A quantum dot of 23 unit cubes in three layers

Layer 1:
· A B · ·
· C · D E
F G H I J
K · · · ·

Layer 2:
· L M N ·
O P Q R ·
· S T · ·
· · · · ·

Layer 3:
· U V · ·
· · W · ·
· · · · ·
· · · · ·

Layers are stacked along z, with x to the right and y up the page. Bound the lowest eigenvalue λ of the continuum −∇² in the union of A to W, with ψ = 0 on its surface. Is the seven-point finite-difference eigenvalue a bound here?

Bounds are rounded outwards (lower ones down, upper ones up). Gaps come from the printed bounds.

Enlarging the dot lowers λ, so the enclosing 5×4×3 box gives λ ≥ π²(1/25 + 1/16 + 1/9) ≥ 2.108. The ball of the same volume 23, with a radius just under 1.7642, lies lower too (Faber–Krahn), so λ ≥ π²/1.7642² ≥ 3.171. Along a wall-to-wall chord of length ℓ, the kinetic energy is at least π²/ℓ² per unit probability. Summed over the axis-parallel chords through a point, 1/ℓ² is 1/9 + 1/9 + 1/9 = 1/3 in L and M; 1/25 + 1/9 + 1/4 = 361/900 in G; 1/16 + 1/9 + 1/4 = 61/144 in P and Q; 1/9 + 1/9 + 1/4 = 17/36 in A; 1/16 + 1/4 + 1/4 = 9/16 in R; 1/9 + 1/4 + 1/4 = 11/18 in S, T and V; and no less in B, C, D, E, F, H, I, J, K, N, O, U and W. So λ ≥ π²/3 ≥ 3.289.

A plane section, which costs at least its own lowest level (certified separately), can replace two of the chords. Each cube then pays for its section and for the chord normal to it.

normal | sections and their lower bounds | a cheapest cube | λ ≥
x | ACGLPSU 3.47; BHMQTVW 4.45; DINR 8.58; EJ, FK 12.33; O 19.73 | G: 3.47 + π²/25 | 3.86
y | ABLMNUV 3.26; FGHIJST 4.48; CDEOPQRW 7.06; K 19.73 | A: 3.26 + π²/9 | 4.35
z | LMNOPQRST 2.57; ABCDEFGHIJK 4.69; UVW 9.58 | L: 2.57 + π²/9 | 3.66

The inscribed 2×1×3 box ABLMUV gives λ ≤ 49π²/36 ≤ 13.44. A better trial state mixes the normalized ground states of four boxes, each extended by zero: u₁ on ABLMUV (2×1×3, level 13.44), u₂ on ACGLPS (1×3×2, level 13.44), u₃ on LMNPQR (3×2×1, level 13.44) and u₄ on MQVW (1×2×2, level 14.81). Where they overlap, (∫uᵢuⱼ, ∫∇uᵢ·∇uⱼ) is (0.174, 0.812) for u₁u₂ and u₂u₃; (0.348, 1.63) for u₁u₃; (0.291, 1.77) for u₁u₄; (0.429, 2.60) for u₃u₄. These are rounded to the safe side, and ψ = 9u₁ + 5u₂ + 10u₃ + 6u₄ has ∫ψ² ≥ 420.608 and ∫|∇ψ|² ≤ 4252.64, so λ ≤ 10.12.

Hersch's method gives each shared face its own number p, and adds p∫ψ² over that face to the energy on one side and −p∫ψ² on the other, which changes nothing in total. Each cube then separates into intervals with these Robin coefficients at their ends (∞ at walls), and λ is at least the lowest cube's level. The table gives each interval's two coefficients and its ground state, with rounded constants and coordinates measured within the cube, and adds up the exact levels, each rounded down.

cube | x ends: ground state | y | z | level ≥
A | (∞, 0.7): sin(1.92x) | (0.4, ∞): sin(1.79(1−y)) | (∞, −1): z | 3.68 + 3.20 = 6.88
B | (−0.7, ∞): sin(0.921(1−x)) | (∞, ∞): sin(πy) | (∞, −2): sinh(1.92z) | 0.84 + 9.86 − 3.67 = 7.03
C | (∞, ∞): sin(πx) | (−0.2, −0.4): cosh(0.802y − 0.25) | (∞, −1.6): sinh(1.43z) | 9.86 − 0.65 − 2.04 = 7.17
D | (∞, 2.8): sin(2.43x) | (1.6, ∞): sin(2.20(1−y)) | (∞, −2): sinh(1.92z) | 5.89 + 4.83 − 3.67 = 7.05
E | (−2.8, ∞): sinh(2.78(1−x)) | (1.8, ∞): sin(2.25(1−y)) | (∞, ∞): sin(πz) | −7.72 + 5.04 + 9.86 = 7.18
F | (∞, −3): sinh(2.98x) | (3.6, ∞): sin(2.53(1−y)) | (∞, ∞): sin(πz) | −8.91 + 6.39 + 9.86 = 7.34
G | (3, 1): sin(1.63x + 0.50) | (∞, 0.2): sin(1.69y) | (∞, −0.5): sin(1.17z) | 2.64 + 2.85 + 1.35 = 6.84
H | (−1, 1): exp(−x) | (∞, ∞): sin(πy) | (∞, −1.6): sinh(1.43z) | −1.00 + 9.86 − 2.04 = 6.82
I | (−1, 1): exp(−x) | (∞, −1.6): sinh(1.43y) | (∞, ∞): sin(πz) | −1.00 − 2.04 + 9.86 = 6.82
J | (−1, ∞): (1−x) | (∞, −1.8): sinh(1.68y) | (∞, ∞): sin(πz) | −2.82 + 9.86 = 7.04
K | (∞, ∞): sin(πx) | (∞, −3.6): sinh(3.59y) | (∞, ∞): sin(πz) | 9.86 − 12.93 + 9.86 = 6.79
L | (∞, −0.2): sin(1.43x) | (0.1, ∞): sin(1.63(1−y)) | (1, 1.7): cos(1.46z − 0.60) | 2.05 + 2.66 + 2.13 = 6.84
M | (0.2, 2): sin(1.20(1−x) + 0.54) | (0.3, ∞): sin(1.74(1−y)) | (2, 1.1): cos(1.54z − 0.92) | 1.43 + 3.03 + 2.36 = 6.82
N | (−2, ∞): sinh(1.92(1−x)) | (−0.7, ∞): sin(0.921(1−y)) | (∞, ∞): sin(πz) | −3.67 + 0.84 + 9.86 = 7.03
O | (∞, −3.6): sinh(3.59x) | (∞, ∞): sin(πy) | (∞, ∞): sin(πz) | −12.93 + 9.86 + 9.86 = 6.79
P | (3.6, 0): cos(1.24(1−x)) | (0.7, −0.1): cos(0.663y − 0.81) | (1.6, ∞): sin(2.20(1−z)) | 1.53 + 0.43 + 4.83 = 6.79
Q | (0, 1.6): cos(1.01x) | (1, −0.3): sin(0.568y + 0.52) | (∞, 2.3): sin(2.35z) | 1.01 + 0.32 + 5.50 = 6.83
R | (−1.6, ∞): sinh(1.43(1−x)) | (∞, 0.7): sin(1.92y) | (2, ∞): sin(2.29(1−z)) | −2.04 + 3.68 + 5.23 = 6.87
S | (∞, 0.2): sin(1.69x) | (∞, −0.7): sin(0.921y) | (0.5, ∞): sin(1.84(1−z)) | 2.85 + 0.84 + 3.37 = 7.06
T | (−0.2, ∞): sin(1.43(1−x)) | (∞, −1): y | (1.6, ∞): sin(2.20(1−z)) | 2.05 + 4.83 = 6.88
U | (∞, −1.2): sinh(0.790x) | (∞, ∞): sin(πy) | (−1.7, ∞): sinh(1.55(1−z)) | −0.63 + 9.86 − 2.42 = 6.81
V | (1.2, ∞): sin(2.09(1−x)) | (0.2, ∞): sin(1.69(1−y)) | (−1.1, ∞): sinh(0.553(1−z)) | 4.37 + 2.85 − 0.31 = 6.91
W | (∞, ∞): sin(πx) | (∞, −0.2): sin(1.43y) | (−2.3, ∞): sinh(2.25(1−z)) | 9.86 + 2.05 − 5.06 = 6.85

Hence λ ≥ 6.79, set by K, O and P, which beats the planes' 4.35. Subdividing tightens this. Each row below uses the optimal p on its grid for the lower bound, and Rayleigh–Ritz with piecewise triquadratic functions for the upper one. Graded parts grow as 1:3:5 from both ends.

parts per side | numbers p | functions | lower | upper | gap/upper | time
1 | 33 | 66 | 6.87 | 8.47 | 19% | 20 ms
2 equal | 408 | 948 | 7.28 | 8.24 | 12% | 90 ms
4 equal | 3840 | 9576 | 7.66 | 8.14 | 5.9% | 1.2 s
4 graded | 3840 | 9576 | 7.78 | 8.11 | 4.1% | 1.4 s
6 graded | 13608 | 34716 | 7.92 | 8.09 | 2.1% | 10 s

On a box, the seven-point Laplacian always underestimates λ. On this region it gives, in floating point:

spacing | inner points | eigenvalue | verdict
1/2 | 66 | 8.74 | too high
1/3 | 336 | 8.65 | too high
1/4 | 948 | 8.53 | too high
1/6 | 3750 | 8.37 | too high
1/8 | 9576 | 8.29 | too high

So it is not a lower bound here.